# A lower bound from local energies: one C=C bond and two lone pairs of ethenethiol with its H4–C1–C2–S dihedral at 0°

Ethenethiol (C₂H₄S, SMILES C=CS, with its heavy atoms numbered from the left), with its H4–C1–C2–S dihedral at 0°. Bond lengths in Å: C1–C2 1.32. We keep 8 electrons in 6 atom-centred combinations of RHF/def2-SVP orbitals, and freeze the other 24. They are 1 = sp(C1→C2), 2 = sp(C2→C1), 3 = sp(S), 4 = p(S), 5 = p(C1), 6 = p(C2). Only the Coulomb integrals (pp|qq) and the larger exchange integrals (pq|pq) are kept, and the mean field of the others is included in h. Off-diagonal elements of h that are smaller than 30 millihartree are dropped.

H = Σ h_pq E_pq + ½ Σ (pq|rs) (E_pq E_rs − δ_qr E_ps), where E_pq = a†_p↑ a_q↑ + a†_p↓ a_q↓. It is defined by these rounded integrals, in units of 5 millihartree, with h_pq = h_qp and (pq|rs) = (qp|rs) = (rs|pq). Any others are zero.
h11 = −548, h22 = −595, h33 = −571, h44 = −515, h55 = −480, h66 = −552, h12 = −125, h23 = 11, h46 = −19, h56 = −31
(11|11) = 168, (11|22) = 112, (11|33) = 36, (11|44) = 40, (11|55) = 123, (11|66) = 83, (22|22) = 170, (22|33) = 45, (22|44) = 50, (22|55) = 82, (22|66) = 126, (33|33) = 116, (33|44) = 92, (33|55) = 32, (33|66) = 48, (44|44) = 96, (44|55) = 36, (44|66) = 53, (55|55) = 120, (55|66) = 67, (66|66) = 124
(15|15) = 15, (26|26) = 16, (34|34) = 16

Proved bounds are rounded outwards, and the gaps between them come from the printed numbers. Means, estimates and other approximate numbers below are rounded one at a time, so a list of them can miss its exact total in the last digit, and one that shows as zero may just be small. The bounds and gains that are used to compare choices come from unrounded coefficients, so a proof with rounded ones can differ from them. Choices that are combined are tuned again together, so their gains do not simply add.

The aim is to bound the lowest energy E with four up and four down electrons from below, using only a guess at the sizes of the ground state's amplitudes.

## A trial state

For an upper bound use a Gutzwiller state ψ. Start from the determinant with these molecular orbitals, given as unnormalized combinations of orbitals 1 to 6:
two electrons in each of (25, 24, 0, 0, 0, 0), (1, −1, 50, 0, 0, 0), (0, 0, 0, 10, −1, 1) and (0, 0, 0, 1, 50, 34)
Expand it in occupations of the original orbitals, and multiply each term by g_p for every doubly occupied p, with g = (0.8, 0.95, 0.7, 0.7, 0.45, 0.9).
Let z1 be the number of electrons in orbital 1 minus one, m1 its up electrons minus its down electrons, and so on. Summing exactly over the determinants of ψ gives, after rounding,
⟨z⟩ ≈ (−0.04, 0.04, 1.00, 0.95, 0.04, 0.01)
⟨z²⟩ ≈ (0.43, 0.43, 1.00, 0.95, 0.29, 0.31)
The off-diagonal elements of h contribute −311.496 to its energy and the rest of H −2498.329, both rounded up, so E ≤ −2809.82.

## One square for each pair of determinants

Choose any positive number u_I for each determinant I. If H connects I and J by the element t, take the vector v = u_J |I⟩ ± u_I |J⟩, with the sign of t. The nonnegative operator |t| v v†/(u_I u_J) has that same element, and has |t| u_J/u_I and |t| u_I/u_J on its diagonal. Subtracting one of these for every such pair leaves a diagonal operator, with the values
e_I = H_II − Σ_J |H_IJ| u_J/u_I, summed over J ≠ I.
So E is at least the lowest of these local energies, which is Barta's inequality. The off-diagonal elements of H are the h_pq, for an electron that moves between p and q, and the exchange integrals (pq|pq), for two opposite spins that change places or a pair that moves. Measure the local energies from −2557, the lowest H_II, and write a determinant by what each orbital holds.

Taking every u = 1 gives Gershgorin's bound.

The lowest local energies are those of these determinants, and of any with the same sum:
|↑↓22↑↓⟩: 0 − 2·125 − 2·31 − 19 − 11 = −342
|↑↓22↓↑⟩: 31 − 2·125 − 2·31 − 19 − 16 − 15 − 11 = −342
|022220⟩: 53 − 2·125 − 2·31 − 2·19 − 16 − 15 = −328
So E ≥ −2557 − 342 = −2899. The mean local energy, weighted by u², is about 43.63.
That mean is the energy of u itself when the signs are ignored, so no choice of u can give a bound above it.

## Improving the guess

Raising u for a determinant raises its own local energy and lowers its neighbours'. So u should grow where the local energy is lowest. Take u to be a product of factors g^f, like a Jastrow factor, where each f is a simple function of the occupations. These are the families to try:
- each orbital's charge: z1, z2, z3, z4, z5, z6
- Gutzwiller factors: z1², z2², z3², z4², z5², z6²
- spins across the strong hops: m1 m2
- charges across the strong hops: z1 z2
- both ends of a strong hop charged: z1² z2²
- other pairs of charges: z1 z5, z1 z6, z2 z5, z2 z6, z3 z4, z5 z6
- other coupled spins: m1 m5, m2 m3, m2 m6, m3 m4, m4 m6, m5 m6
A family is promising if it accounts for much of the variation in the local energy. So each round shows the share of its variance, weighted by u², that a least-squares fit gains from the family. But the bound depends only on the lowest local energies, so a family helps only if it tells those determinants from their neighbours. The last column is the lowest local energy with that family added, when all the g are tuned to make it highest (computed, not proved). We take the best by that column, for up to four rounds. After each choice we tune the g with a preference for values near 1, round them, and then adjust them in steps of 0.01 to raise the bound. That preference, as well as the rounding, can leave the bound below the value in the table.

## Round 1

| family | share of the variance | lowest local energy |
| --- | --- | --- |
| each orbital's charge | 81% | −316.2 |
| Gutzwiller factors | 21% | −309.7 |
| spins across the strong hops | 11% | −334.9 |
| charges across the strong hops | 35% | −335.9 |
| both ends of a strong hop charged | 7% | −335.1 |
| other pairs of charges | 37% | −297.3 |
| other coupled spins | 3% | −323.4 |

Take other pairs of charges. Tuning, rounding and adjusting the g gives
u = 1.25^(z1 z5) · 1.22^(z1 z6) · 1.36^(z2 z5) · 1.17^(z2 z6) · 3.8^(z3 z4) · 1.57^(z5 z6)

The lowest local energies are those of these determinants, and of any with the same sum, where the ratios are shown rounded:
|↑↓22↑↓⟩: 0 − 250·1.00000 − 62·0.63694 − 30·0.26316 ≈ −297.39
|↑↓22↓↑⟩: 31 − 281·1.00000 − 62·0.63694 − 30·0.26316 ≈ −297.39
|↑↓2220⟩: 71 − 125·1.13450 − 125·0.88145 − 62·1.57000 − 38·0.41316 − 11·0.30589 ≈ −297.40
So E ≥ −2557 − 297.4 = −2854.4. The mean local energy, weighted by u², is about 259.84.

## Round 2

| family | share of the variance | lowest local energy |
| --- | --- | --- |
| each orbital's charge | 7% | −292.4 |
| Gutzwiller factors | 3% | −267.0 |
| spins across the strong hops | 2% | −272.1 |
| charges across the strong hops | 5% | −273.5 |
| both ends of a strong hop charged | 1% | −273.0 |
| other coupled spins | 2% | −290.9 |

Take Gutzwiller factors. Tuning, rounding and adjusting the g gives
u = 1.49^(z1 z5) · 1.48^(z1 z6) · 1.7^(z2 z5) · 1.39^(z2 z6) · 3.14^(z3 z4) · 0.8^(z5 z6) · 0.89^(z1²) · 0.99^(z2²) · 3.58^(z3²) · 1.15^(z4²) · 0.66^(z5²) · 0.83^(z6²)

The lowest local energies are those of these determinants, and of any with the same sum, where the ratios are shown rounded:
|↑↓22↑↓⟩: 0 − 250·0.8811 − 62·0.6848 − 19·0.2299 − 11·0.0881 ≈ −268.07
|↑↓22↓↑⟩: 31 − 250·0.8811 − 62·0.6848 − 31·1.0000 − 19·0.2299 − 11·0.0881 ≈ −268.07
|022↑↓2⟩: 152 − 250·1.20843 − 19·4.63230 − 31·0.96600 ≈ −268.07
So E ≥ −2557 − 268.07 = −2825.07. The mean local energy, weighted by u², is about 70.95.

## Round 3

| family | share of the variance | lowest local energy |
| --- | --- | --- |
| each orbital's charge | 4% | −264.6 |
| spins across the strong hops | 2% | −267.0 |
| charges across the strong hops | 4% | −266.8 |
| both ends of a strong hop charged | 1% | −267.0 |
| other coupled spins | 2% | −260.2 |

Take other coupled spins. Tuning, rounding and adjusting the g gives
u = 1.12^(z1 z5) · 1.37^(z1 z6) · 1.27^(z2 z5) · 1.27^(z2 z6) · 2.15^(z3 z4) · 0.55^(z5 z6) · 0.96^(z1²) · 0.94^(z2²) · 3.82^(z3²) · 0.93^(z4²) · 0.76^(z5²) · 1.4^(z6²) · 1.01^(m1 m5) · 1.1^(m2 m3) · 1.04^(m2 m6) · 1.13^(m3 m4) · 0.68^(m4 m6) · 0.36^(m5 m6)

The lowest local energies are those of these determinants, and of any with the same sum, where the ratios are shown rounded:
|↑↓22↑↓⟩: 0 − 250·0.8591 − 62·0.6630 − 19·0.2424 − 11·0.1101 ≈ −261.70
|↑↓22↓↑⟩: 31 − 250·0.9479 − 62·0.7315 − 19·0.2621 − 31·0.1296 − 11·0.1190 ≈ −261.63
|↑↓↑22↓⟩: 142 − 125·1.08229 − 125·0.84173 − 11·6.42962 − 31·1.75372 − 11·2.24345 − 19·0.70452 ≈ −261.66
So E ≥ −2557 − 261.7 = −2818.7. The mean local energy, weighted by u², is about −143.74.

## Round 4

| family | share of the variance | lowest local energy |
| --- | --- | --- |
| each orbital's charge | 19% | −257.4 |
| spins across the strong hops | 1% | −259.7 |
| charges across the strong hops | 19% | −260.0 |
| both ends of a strong hop charged | 2% | −260.1 |

Take each orbital's charge. Tuning, rounding and adjusting the g gives
u = 1.27^(z1 z5) · 1.3^(z1 z6) · 1.42^(z2 z5) · 1.21^(z2 z6) · 1.86^(z3 z4) · 0.58^(z5 z6) · 0.88^(z1²) · 1.01^(z2²) · 2.36^(z3²) · 0.79^(z4²) · 0.82^(z5²) · 1.35^(z6²) · 1.01^(m1 m5) · 1.05^(m2 m3) · 1.04^(m2 m6) · 1.08^(m3 m4) · 0.77^(m4 m6) · 0.36^(m5 m6) · 0.79^(z1) · 0.81^(z2) · 2.38^(z3) · 1.02^(z4) · 0.83^(z5) · 0.78^(z6)

The lowest local energies are those of these determinants, and of any with the same sum, where the ratios are shown rounded:
|202202⟩: 65 − 250·0.9603 − 62·1.2892 − 16·0.1065 − 15·0.1090 − 22·0.0623 ≈ −259.72
|2022↑↓⟩: 79 − 125·1.21174 − 125·1.09824 − 31·0.77568 − 31·0.60864 − 19·0.27174 − 11·0.07603 − 11·0.07030 ≈ −259.43
|↑↓↑2↓2⟩: 143 − 11·11.3043 − 125·0.9877 − 125·0.8995 − 31·0.6789 − 15·1.0000 − 11·0.5541 ≈ −259.39
So E ≥ −2557 − 259.72 = −2816.72. The mean local energy, weighted by u², is about −193.65.

## Where the slack is

The bound is about 6.90 below the upper bound. In ψ the squares account for 3.60 of that, and local energies above the lowest for 3.29. Rounding accounts for the remaining 0.01. A perfect u would give about −2812.87 (computed, not proved), which is the lowest energy if every off-diagonal element of H is made negative. That is E itself, to these digits, so the fermions' signs cost nothing here.

## Result

So −2816.72 ≤ E ≤ −2809.82 is proved for this Hamiltonian. The window is 6.90 wide (about 35 millihartree). Diagonalizing in floating point gives E ≈ −2812.87, which isn't part of the proof.

# The same method for one C=C bond and two lone pairs of ethenethiol with its H4–C1–C2–S dihedral at 80°

Ethenethiol (C₂H₄S, SMILES C=CS, with its heavy atoms numbered from the left), turned about its C1–C2 bond so that the dihedral H4–C1–C2–S is 80° (from 0°). Bond lengths in Å: C1–C2 1.32. We keep 8 electrons in 6 atom-centred combinations of RHF/def2-SVP orbitals, and freeze the other 24. They are 1 = sp(C1→C2), 2 = sp(C2→C1), 3 = sp(S), 4 = p(S), 5 = p(C1), 6 = p(C2). Only the Coulomb integrals (pp|qq) and the larger exchange integrals (pq|pq) are kept, and the mean field of the others is included in h. Off-diagonal elements of h that are smaller than 30 millihartree are dropped.

H = Σ h_pq E_pq + ½ Σ (pq|rs) (E_pq E_rs − δ_qr E_ps), where E_pq = a†_p↑ a_q↑ + a†_p↓ a_q↓. It is defined by these rounded integrals, in units of 5 millihartree, with h_pq = h_qp and (pq|rs) = (qp|rs) = (rs|pq). Any others are zero.
h11 = −553, h22 = −599, h33 = −572, h44 = −514, h55 = −486, h66 = −551, h12 = −125, h23 = 11, h36 = 8, h46 = −22, h56 = −22
(11|11) = 168, (11|22) = 112, (11|33) = 36, (11|44) = 41, (11|55) = 121, (11|66) = 83, (22|22) = 171, (22|33) = 45, (22|44) = 51, (22|55) = 82, (22|66) = 126, (33|33) = 116, (33|44) = 92, (33|55) = 33, (33|66) = 49, (44|44) = 95, (44|55) = 37, (44|66) = 54, (55|55) = 116, (55|66) = 66, (66|66) = 124
(15|15) = 15, (26|26) = 16, (34|34) = 16

The aim is to bound the lowest energy E with four up and four down electrons from below, using only a guess at the sizes of the ground state's amplitudes.

## A trial state

For an upper bound use a Gutzwiller state ψ. Start from the determinant with these molecular orbitals, given as unnormalized combinations of orbitals 1 to 6:
two electrons in each of (25, 24, 0, 0, 0, 0), (1, −1, 50, 0, 1, −2), (0, 0, 0, 25, −3, 4) and (0, 0, 0, 1, 50, 26)
Expand it in occupations of the original orbitals, and multiply each term by g_p for every doubly occupied p, with g = (0.8, 0.95, 0.75, 0.7, 0.4, 0.85).
Summing exactly over the determinants of ψ gives, after rounding,
⟨z⟩ ≈ (−0.04, 0.04, 0.99, 0.91, 0.18, −0.08)
⟨z²⟩ ≈ (0.43, 0.43, 0.99, 0.91, 0.30, 0.31)
The off-diagonal elements of h contribute −299.54 to its energy and the rest of H −2504.25, both rounded up, so E ≤ −2803.79.

## One square for each pair of determinants

The off-diagonal elements of H are the h_pq, for an electron that moves between p and q, and the exchange integrals (pq|pq), for two opposite spins that change places or a pair that moves. Measure the local energies from −2563, the lowest H_II, and write a determinant by what each orbital holds.

Taking every u = 1 gives Gershgorin's bound.

The lowest local energies are those of these determinants, and of any with the same sum:
|↑↓22↑↓⟩: 0 − 2·125 − 3·22 − 11 − 8 = −335
|↑↓22↓↑⟩: 31 − 2·125 − 3·22 − 16 − 15 − 11 − 8 = −335
|022220⟩: 47 − 2·125 − 4·22 − 2·8 − 16 − 15 = −338
So E ≥ −2563 − 338 = −2901. The mean local energy, weighted by u², is about 32.12.

## Improving the guess

Take u to be a product of factors g^f, like a Jastrow factor, where each f is a simple function of the occupations. These are the families to try:
- each orbital's charge: z1, z2, z3, z4, z5, z6
- Gutzwiller factors: z1², z2², z3², z4², z5², z6²
- spins across the strong hops: m1 m2
- charges across the strong hops: z1 z2
- both ends of a strong hop charged: z1² z2²
- other pairs of charges: z1 z5, z1 z6, z2 z5, z2 z6, z3 z4, z5 z6
- other coupled spins: m1 m5, m2 m3, m2 m6, m3 m4, m3 m6, m4 m6, m5 m6
The last column is the lowest local energy with that family added, when all the g are tuned to make it highest (computed, not proved).

## Round 1

| family | share of the variance | lowest local energy |
| --- | --- | --- |
| each orbital's charge | 80% | −301.6 |
| Gutzwiller factors | 21% | −300.8 |
| spins across the strong hops | 12% | −336.7 |
| charges across the strong hops | 37% | −336.3 |
| both ends of a strong hop charged | 7% | −336.5 |
| other pairs of charges | 35% | −290.9 |
| other coupled spins | 3% | −321.3 |

Take other pairs of charges. Tuning, rounding and adjusting the g gives
u = 1.27^(z1 z5) · 1.06^(z1 z6) · 1.4^(z2 z5) · 1.03^(z2 z6) · 3.43^(z3 z4) · 1.52^(z5 z6)

The lowest local energies are those of these determinants, and of any with the same sum, where the ratios are shown rounded:
|↑↓22↑↓⟩: 0 − 250·1.00000 − 44·0.65789 − 41·0.29155 ≈ −290.90
|↑↓22↓↑⟩: 31 − 281·1.00000 − 44·0.65789 − 41·0.29155 ≈ −290.90
|↑↓2↑↓2⟩: 83 − 125·1.0291 − 125·0.9717 − 22·3.4300 − 37·1.0000 − 11·1.0300 ≈ −290.89
So E ≥ −2563 − 290.91 = −2853.91. The mean local energy, weighted by u², is about 131.73.

## Round 2

| family | share of the variance | lowest local energy |
| --- | --- | --- |
| each orbital's charge | 11% | −282.9 |
| Gutzwiller factors | 5% | −258.9 |
| spins across the strong hops | 2% | −266.0 |
| charges across the strong hops | 7% | −267.7 |
| both ends of a strong hop charged | 1% | −266.9 |
| other coupled spins | 3% | −285.8 |

Take Gutzwiller factors. Tuning, rounding and adjusting the g gives
u = 1.48^(z1 z5) · 1.48^(z1 z6) · 1.67^(z2 z5) · 1.38^(z2 z6) · 2.46^(z3 z4) · 0.79^(z5 z6) · 0.9^(z1²) · 0.97^(z2²) · 3.01^(z3²) · 1.07^(z4²) · 0.74^(z5²) · 0.79^(z6²)

The lowest local energies are those of these determinants, and of any with the same sum, where the ratios are shown rounded:
|↑↓22↑↓⟩: 0 − 250·0.873 − 44·0.740 − 22·0.300 − 11·0.131 − 8·0.107 ≈ −259.71
|↑↓22↓↑⟩: 31 − 250·0.873 − 44·0.740 − 31·1.000 − 22·0.300 − 11·0.131 − 8·0.107 ≈ −259.71
|↑↓↑2↓2⟩: 145 − 125·0.93626 − 125·0.81401 − 8·9.37291 − 11·5.20468 − 22·0.93671 − 11·1.63788 − 15·1.00000 ≈ −259.64
So E ≥ −2563 − 259.71 = −2822.71. The mean local energy, weighted by u², is about 73.07.

## Round 3

| family | share of the variance | lowest local energy |
| --- | --- | --- |
| each orbital's charge | 6% | −253.1 |
| spins across the strong hops | 2% | −258.0 |
| charges across the strong hops | 6% | −257.1 |
| both ends of a strong hop charged | 1% | −257.8 |
| other coupled spins | 2% | −251.9 |

Take other coupled spins. Tuning, rounding and adjusting the g gives
u = 1.14^(z1 z5) · 1.41^(z1 z6) · 1.3^(z2 z5) · 1.32^(z2 z6) · 1.95^(z3 z4) · 0.63^(z5 z6) · 0.88^(z1²) · 1.01^(z2²) · 3.22^(z3²) · 0.9^(z4²) · 0.82^(z5²) · 1.42^(z6²) · 1.02^(m1 m5) · 0.92^(m2 m3) · 1.02^(m2 m6) · 1.11^(m3 m4) · 0.64^(m3 m6) · 0.66^(m4 m6) · 0.4^(m5 m6)

The lowest local energies are those of these determinants, and of any with the same sum, where the ratios are shown rounded:
|↑↓22↑↓⟩: 0 − 250·0.8543 − 44·0.7106 − 22·0.3173 − 11·0.1009 − 8·0.0816 ≈ −253.58
|022220⟩: 47 − 250·0.92366 − 44·1.11044 − 44·0.35858 − 31·0.11813 − 16·0.10336 ≈ −253.87
|02↑2↓2⟩: 218 − 125·1.2807 − 125·1.1278 − 8·11.8083 − 11·4.7097 − 22·1.0991 ≈ −253.52
So E ≥ −2563 − 253.87 = −2816.87. The mean local energy, weighted by u², is about −89.80.

## Round 4

| family | share of the variance | lowest local energy |
| --- | --- | --- |
| each orbital's charge | 18% | −246.5 |
| spins across the strong hops | 1% | −250.4 |
| charges across the strong hops | 17% | −250.5 |
| both ends of a strong hop charged | 1% | −251.3 |

Take each orbital's charge. Tuning, rounding and adjusting the g gives
u = 1.15^(z1 z5) · 1.46^(z1 z6) · 1.3^(z2 z5) · 1.36^(z2 z6) · 1.23^(z3 z4) · 0.71^(z5 z6) · 0.88^(z1²) · 1.01^(z2²) · 1.8^(z3²) · 0.8^(z4²) · 0.75^(z5²) · 1.58^(z6²) · 1.01^(m1 m5) · 0.98^(m2 m3) · 1.04^(m2 m6) · 1.07^(m3 m4) · 0.67^(m3 m6) · 0.63^(m4 m6) · 0.38^(m5 m6) · 0.73^(z1) · 0.73^(z2) · 2.07^(z3) · 1.36^(z4) · 0.93^(z5) · 0.72^(z6)

The lowest local energies are those of these determinants, and of any with the same sum, where the ratios are shown rounded:
|022220⟩: 47 − 250·0.9271 − 44·1.0059 − 44·0.3575 − 16·0.1361 − 16·0.0982 − 15·0.0862 ≈ −249.81
|0222↑↓⟩: 70 − 125·1.1818 − 125·1.0711 − 22·0.9942 − 22·0.4046 − 22·0.3009 − 8·0.0879 ≈ −249.71
|02↑2↓2⟩: 218 − 125·1.2203 − 125·1.1955 − 8·11.3812 − 11·4.5705 − 22·1.1106 ≈ −249.73
So E ≥ −2563 − 249.81 = −2812.81. The mean local energy, weighted by u², is about −174.44.

## Where the slack is

The bound is about 9.02 below the upper bound. In ψ the squares account for 4.98 of that, and local energies above the lowest for 4.03. Rounding accounts for the remaining 0.01. A perfect u would make all the local energies equal, and give about −2806.60 (computed, not proved), which is the lowest energy if every off-diagonal element of H is made negative. The rest of the way to E is the price of ignoring the signs, which can't all be favourable around every loop of moves.

## Result

So −2812.81 ≤ E ≤ −2803.79 is proved for this Hamiltonian. The window is 9.02 wide (about 45 millihartree). Diagonalizing in floating point gives E ≈ −2806.59, which isn't part of the proof.

# The same method for one C=C bond and two lone pairs of ethenethiol with its H4–C1–C2–S dihedral at 88°

Ethenethiol (C₂H₄S, SMILES C=CS, with its heavy atoms numbered from the left), turned about its C1–C2 bond so that the dihedral H4–C1–C2–S is 88° (from 0°). Bond lengths in Å: C1–C2 1.32. We keep 8 electrons in 6 atom-centred combinations of RHF/def2-SVP orbitals, and freeze the other 24. They are 1 = sp(C1→C2), 2 = sp(C2→C1), 3 = sp(S), 4 = p(S), 5 = p(C1), 6 = p(C2). Only the Coulomb integrals (pp|qq) and the larger exchange integrals (pq|pq) are kept, and the mean field of the others is included in h. Off-diagonal elements of h that are smaller than 30 millihartree are dropped.

H = Σ h_pq E_pq + ½ Σ (pq|rs) (E_pq E_rs − δ_qr E_ps), where E_pq = a†_p↑ a_q↑ + a†_p↓ a_q↓. It is defined by these rounded integrals, in units of 5 millihartree, with h_pq = h_qp and (pq|rs) = (qp|rs) = (rs|pq). Any others are zero.
h11 = −553, h22 = −597, h33 = −569, h44 = −512, h55 = −487, h66 = −545, h12 = −125, h23 = 11, h36 = 7, h46 = −22, h56 = −14
(11|11) = 168, (11|22) = 112, (11|33) = 36, (11|44) = 41, (11|55) = 118, (11|66) = 83, (22|22) = 171, (22|33) = 45, (22|44) = 51, (22|55) = 82, (22|66) = 125, (33|33) = 117, (33|44) = 91, (33|55) = 34, (33|66) = 48, (44|44) = 95, (44|55) = 38, (44|66) = 54, (55|55) = 109, (55|66) = 67, (66|66) = 122
(15|15) = 14, (26|26) = 15, (34|34) = 16

The aim is to bound the lowest energy E with four up and four down electrons from below, using only a guess at the sizes of the ground state's amplitudes.

## A trial state

For an upper bound use a Gutzwiller state ψ. Start from the determinant with these molecular orbitals, given as unnormalized combinations of orbitals 1 to 6:
two electrons in each of (50, 47, 0, 0, 0, 0), (1, −1, 50, 0, 1, −2), (0, 0, 0, 50, −6, 11) and (0, 0, 0, 1, 50, 20)
Expand it in occupations of the original orbitals, and multiply each term by g_p for every doubly occupied p, with g = (0.8, 1, 0.8, 0.7, 0.3, 0.8).
Summing exactly over the determinants of ψ gives, after rounding,
⟨z⟩ ≈ (−0.04, 0.05, 0.99, 0.88, 0.22, −0.09)
⟨z²⟩ ≈ (0.45, 0.45, 0.99, 0.88, 0.28, 0.29)
The off-diagonal elements of h contribute −286.94 to its energy and the rest of H −2492.27, both rounded up, so E ≤ −2779.21.

## One square for each pair of determinants

The off-diagonal elements of H are the h_pq, for an electron that moves between p and q, and the exchange integrals (pq|pq), for two opposite spins that change places or a pair that moves. Measure the local energies from −2548, the lowest H_II, and write a determinant by what each orbital holds.

Taking every u = 1 gives Gershgorin's bound.

The lowest local energies are those of these determinants, and of any with the same sum:
|↑↓22↑↓⟩: 0 − 2·125 − 2·14 − 22 − 11 − 7 = −318
|↑↓22↓↑⟩: 29 − 2·125 − 3·14 − 22 − 15 − 11 − 7 = −318
|022220⟩: 42 − 2·125 − 2·22 − 3·14 − 15 − 2·7 = −323
So E ≥ −2548 − 323 = −2871. The mean local energy, weighted by u², is about 36.27.

## Improving the guess

Take u to be a product of factors g^f, like a Jastrow factor, where each f is a simple function of the occupations. These are the families to try:
- each orbital's charge: z1, z2, z3, z4, z5, z6
- Gutzwiller factors: z1², z2², z3², z4², z5², z6²
- spins across the strong hops: m1 m2
- charges across the strong hops: z1 z2
- both ends of a strong hop charged: z1² z2²
- other pairs of charges: z1 z5, z1 z6, z2 z5, z2 z6, z3 z4, z5 z6
- other coupled spins: m1 m5, m2 m3, m2 m6, m3 m4, m3 m6, m4 m6, m5 m6
The last column is the lowest local energy with that family added, when all the g are tuned to make it highest (computed, not proved).

## Round 1

| family | share of the variance | lowest local energy |
| --- | --- | --- |
| each orbital's charge | 80% | −286.7 |
| Gutzwiller factors | 20% | −287.9 |
| spins across the strong hops | 12% | −320.8 |
| charges across the strong hops | 38% | −320.3 |
| both ends of a strong hop charged | 7% | −320.5 |
| other pairs of charges | 34% | −280.3 |
| other coupled spins | 3% | −306.1 |

Take other pairs of charges. Tuning, rounding and adjusting the g gives
u = 0.99^(z1 z5) · 1.34^(z1 z6) · 1.03^(z2 z5) · 1.22^(z2 z6) · 3.22^(z3 z4) · 1.57^(z5 z6)

The lowest local energies are those of these determinants, and of any with the same sum, where the ratios are shown rounded:
|↑↓2↑2↓⟩: 62 − 125·1.04040 − 125·0.96117 − 22·2.05096 − 14·1.00000 − 11·1.03000 − 7·1.57000 − 22·0.48758 ≈ −280.36
|↑↓2↓2↑⟩: 77 − 125·1.04040 − 125·0.96117 − 22·2.05096 − 29·1.00000 − 11·1.03000 − 7·1.57000 − 22·0.48758 ≈ −280.36
|↑↓2↑↓2⟩: 83 − 125·1.0984 − 125·0.9104 − 22·3.2200 − 28·1.0000 − 11·1.2200 ≈ −280.36
So E ≥ −2548 − 280.37 = −2828.37. The mean local energy, weighted by u², is about 94.43.

## Round 2

| family | share of the variance | lowest local energy |
| --- | --- | --- |
| each orbital's charge | 14% | −273.1 |
| Gutzwiller factors | 6% | −248.5 |
| spins across the strong hops | 3% | −256.0 |
| charges across the strong hops | 10% | −257.5 |
| both ends of a strong hop charged | 2% | −256.9 |
| other coupled spins | 4% | −275.6 |

Take Gutzwiller factors. Tuning, rounding and adjusting the g gives
u = 1.5^(z1 z5) · 1.58^(z1 z6) · 1.66^(z2 z5) · 1.45^(z2 z6) · 2.42^(z3 z4) · 0.84^(z5 z6) · 0.92^(z1²) · 0.95^(z2²) · 3.09^(z3²) · 1.04^(z4²) · 0.82^(z5²) · 0.78^(z6²)

The lowest local energies are those of these determinants, and of any with the same sum, where the ratios are shown rounded:
|↑↓22↑↓⟩: 0 − 250·0.87400 − 28·0.76143 − 22·0.30992 − 11·0.12704 − 7·0.10431 ≈ −248.77
|↑↓22↓↑⟩: 29 − 250·0.87400 − 29·1.00000 − 28·0.76143 − 22·0.30992 − 11·0.12704 − 7·0.10431 ≈ −248.77
|202↑↓2⟩: 108 − 250·1.050 − 22·2.961 − 14·0.872 − 22·0.494 − 15·0.401 ≈ −248.73
So E ≥ −2548 − 248.77 = −2796.77. The mean local energy, weighted by u², is about 171.30.

## Round 3

| family | share of the variance | lowest local energy |
| --- | --- | --- |
| each orbital's charge | 5% | −242.6 |
| spins across the strong hops | 1% | −247.4 |
| charges across the strong hops | 5% | −246.5 |
| both ends of a strong hop charged | 1% | −247.3 |
| other coupled spins | 2% | −241.9 |

Take other coupled spins. Tuning, rounding and adjusting the g gives
u = 1.13^(z1 z5) · 1.42^(z1 z6) · 1.29^(z2 z5) · 1.34^(z2 z6) · 1.79^(z3 z4) · 0.62^(z5 z6) · 0.94^(z1²) · 0.95^(z2²) · 3.92^(z3²) · 0.94^(z4²) · 0.79^(z5²) · 1.41^(z6²) · 1.02^(m1 m5) · 0.9^(m2 m3) · 1.02^(m2 m6) · 0.57^(m3 m6) · 0.63^(m4 m6) · 0.41^(m5 m6)

The lowest local energies are those of these determinants, and of any with the same sum, where the ratios are shown rounded:
|↑↓22↑↓⟩: 0 − 250·0.85832 − 28·0.70801 − 22·0.33684 − 11·0.07566 − 7·0.07270 ≈ −243.16
|2022↑↓⟩: 71 − 125·1.1651 − 125·1.0763 − 14·0.8911 − 14·0.6089 − 22·0.3641 − 11·0.2983 − 11·0.0931 − 7·0.0873 ≈ −243.10
|202↑↓2⟩: 108 − 125·1.0779 − 125·1.0360 − 22·2.7466 − 14·0.7351 − 22·0.3998 − 15·0.4959 ≈ −243.19
So E ≥ −2548 − 243.19 = −2791.19. The mean local energy, weighted by u², is about −74.07.

## Round 4

| family | share of the variance | lowest local energy |
| --- | --- | --- |
| each orbital's charge | 19% | −236.3 |
| spins across the strong hops | 1% | −240.4 |
| charges across the strong hops | 19% | −240.4 |
| both ends of a strong hop charged | 1% | −241.3 |

Take each orbital's charge. Tuning, rounding and adjusting the g gives
u = 1.1^(z1 z5) · 1.47^(z1 z6) · 1.25^(z2 z5) · 1.37^(z2 z6) · 1.17^(z3 z4) · 0.72^(z5 z6) · 0.9^(z1²) · 0.99^(z2²) · 1.89^(z3²) · 0.79^(z4²) · 0.66^(z5²) · 1.59^(z6²) · 1.02^(m1 m5) · 0.97^(m2 m3) · 1.03^(m2 m6) · 1.05^(m3 m4) · 0.65^(m3 m6) · 0.61^(m4 m6) · 0.39^(m5 m6) · 0.72^(z1) · 0.72^(z2) · 2.14^(z3) · 1.29^(z4) · 1.02^(z5) · 0.67^(z6)

The lowest local energies are those of these determinants, and of any with the same sum, where the ratios are shown rounded:
|↑↓22↓↑⟩: 29 − 250·0.9361 − 14·0.9092 − 22·0.3589 − 14·0.3923 − 29·0.1521 − 11·0.2387 − 7·0.0932 ≈ −238.83
|2022↑↓⟩: 71 − 125·1.1791 − 125·1.0683 − 14·0.7097 − 22·0.3739 − 14·0.4553 − 11·0.2511 − 11·0.1000 − 7·0.0942 ≈ −238.98
|202220⟩: 167 − 250·1.3685 − 28·1.4090 − 44·0.4476 − 22·0.1446 − 14·0.1058 ≈ −238.93
So E ≥ −2548 − 238.99 = −2786.99. The mean local energy, weighted by u², is about −159.87.

## Where the slack is

The bound is about 7.78 below the upper bound. In ψ the squares account for 4.63 of that, and local energies above the lowest for 3.15. A perfect u would make all the local energies equal, and give about −2781.64 (computed, not proved), which is the lowest energy if every off-diagonal element of H is made negative. The rest of the way to E is the price of ignoring the signs, which can't all be favourable around every loop of moves.

## Result

So −2786.99 ≤ E ≤ −2779.21 is proved for this Hamiltonian. The window is 7.78 wide (about 39 millihartree). Diagonalizing in floating point gives E ≈ −2781.63, which isn't part of the proof.